Particular solutions in a convex heptagon

The vertices are A(0, 0), B(3, 0), C(8, 1), D(5, 6), E(4, 7), F(3, 7) and G(1, 5), anticlockwise. Enclose the lowest eigenvalues of the continuum −∇² with hard walls.

Bounds are rounded outwards (lower ones down, upper ones up), and the relative error ε is rounded up.

In polar coordinates about a corner, with θ = 0 on the next side and continuous across the polygon, write [ν] = J_ν(0.752r) sin νθ. If ν is a multiple of 180°/angle, this vanishes on both adjacent sides. The sum u of the terms below solves −∇²u = 0.752²u exactly, and is fitted to be small on the walls. Every fit starts from an accurate finite-element estimate of the level.

corner | angle | terms | r, θ at (3.5, 3) | value there
A | 78.69° | −0.9[2.287] | 4.610, 40.6° | −0.421
B | 168.69° | 1.37[1.067] − 0.7[2.134] − 0.85[3.201] | 3.041, 69.2° | 0.660
C | 70.35° | 0.9[2.559] | 4.924, 35.1° | 0.409
D | 165.96° | 0.86[1.085] − 0.04[2.169] − 0.44[3.254] | 3.354, 108.4° | 0.410
E | 135° | −0.69[4/3] − 0.84[8/3] | 4.031, 82.9° | −0.073
F | 135° | −0.57[4/3] − 1.68[8/3] | 4.031, 52.1° | −0.658
G | 146.31° | 1.23[1.230] + 0.2[2.461] | 3.202, 62.7° | 0.674

side | u at its midpoint, corner by corner | proved bound on its size along the side
AB | 0.0282 − 0.2088 + 0.2382 − 0.1867 + 0.1234 = −0.0057 | 0.012
BC | −0.0730 − 0.2008 + 0.3509 + 0.1356 − 0.2113 = 0.0014 | 0.0041
CD | 0.0141 − 0.5372 + 0.0898 + 0.5462 − 0.1079 = 0.0050 | 0.0082
DE | 0.0986 − 0.2828 + 0.0173 − 0.0134 + 0.1894 = 0.0091 | 0.016
EF | 0.062 − 0.205 + 0.015 + 0.081 + 0.073 = 0.026 | 0.026
FG | −0.0609 + 0.0701 − 0.0079 + 0.3111 − 0.2962 = 0.0162 | 0.018
GA | 0.6833 + 0.0205 + 0.0753 − 0.2307 − 0.5421 = 0.0063 | 0.015

On the disc of radius 2.8 about (3.5, 3), the angular mean of u is 1.001 J₀(0.752r), whose square integrates to 1.001²π×2.8²(J₀² + J₁²), with J₀ = 0.163 and J₁ = 0.568 at the rim. So ‖u‖ ≥ 2.93. Then ε = (wall maximum)√area/‖u‖ ≤ 0.026√36/2.93 ≤ 0.054, and Moler–Payne puts a level between 0.752²/(1 ± ε), in [0.536, 0.598]. It is λ₁, since finite elements prove λ₂ ≥ 1.33. Longer sums, with the wavenumber refitted, give:

terms | relative error ε | lower | upper | time
16 | 0.033 | 0.547 | 0.586 | 0.2 s
24 | 0.023 | 0.554 | 0.581 | 0.2 s
32 | 0.00070 | 0.56692 | 0.56773 | 0.2 s
40 | 5.2×10⁻⁵ | 0.567294 | 0.567354 | 0.3 s
48 | 2.0×10⁻⁶ | 0.5673225 | 0.5673249 | 0.4 s

With one corner left out and all 32 terms placed at the others, ε is 0.027 without G (ν = 1.230), 0.018 without B (ν = 1.067), 0.013 without D (ν = 1.085), 0.0089 without F (ν = 4/3), 0.0072 without E (ν = 4/3), 0.0018 without A (ν = 2.287) and 0.0011 without C (ν = 2.559).

Higher levels are enclosed in the same way, and numbered by finite-element bounds on their neighbours.

level | the one before ≤ | the next ≥ | ε, 48 terms | enclosure
2 | 0.568 | 1.39 | 2.3×10⁻⁵ | 1.344099 to 1.344162
3 | 1.35 | 2.38 | 4.9×10⁻⁶ | 1.407676 to 1.407691
4 | 1.41 | 2.48 | 6.9×10⁻⁵ | 2.42242 to 2.42277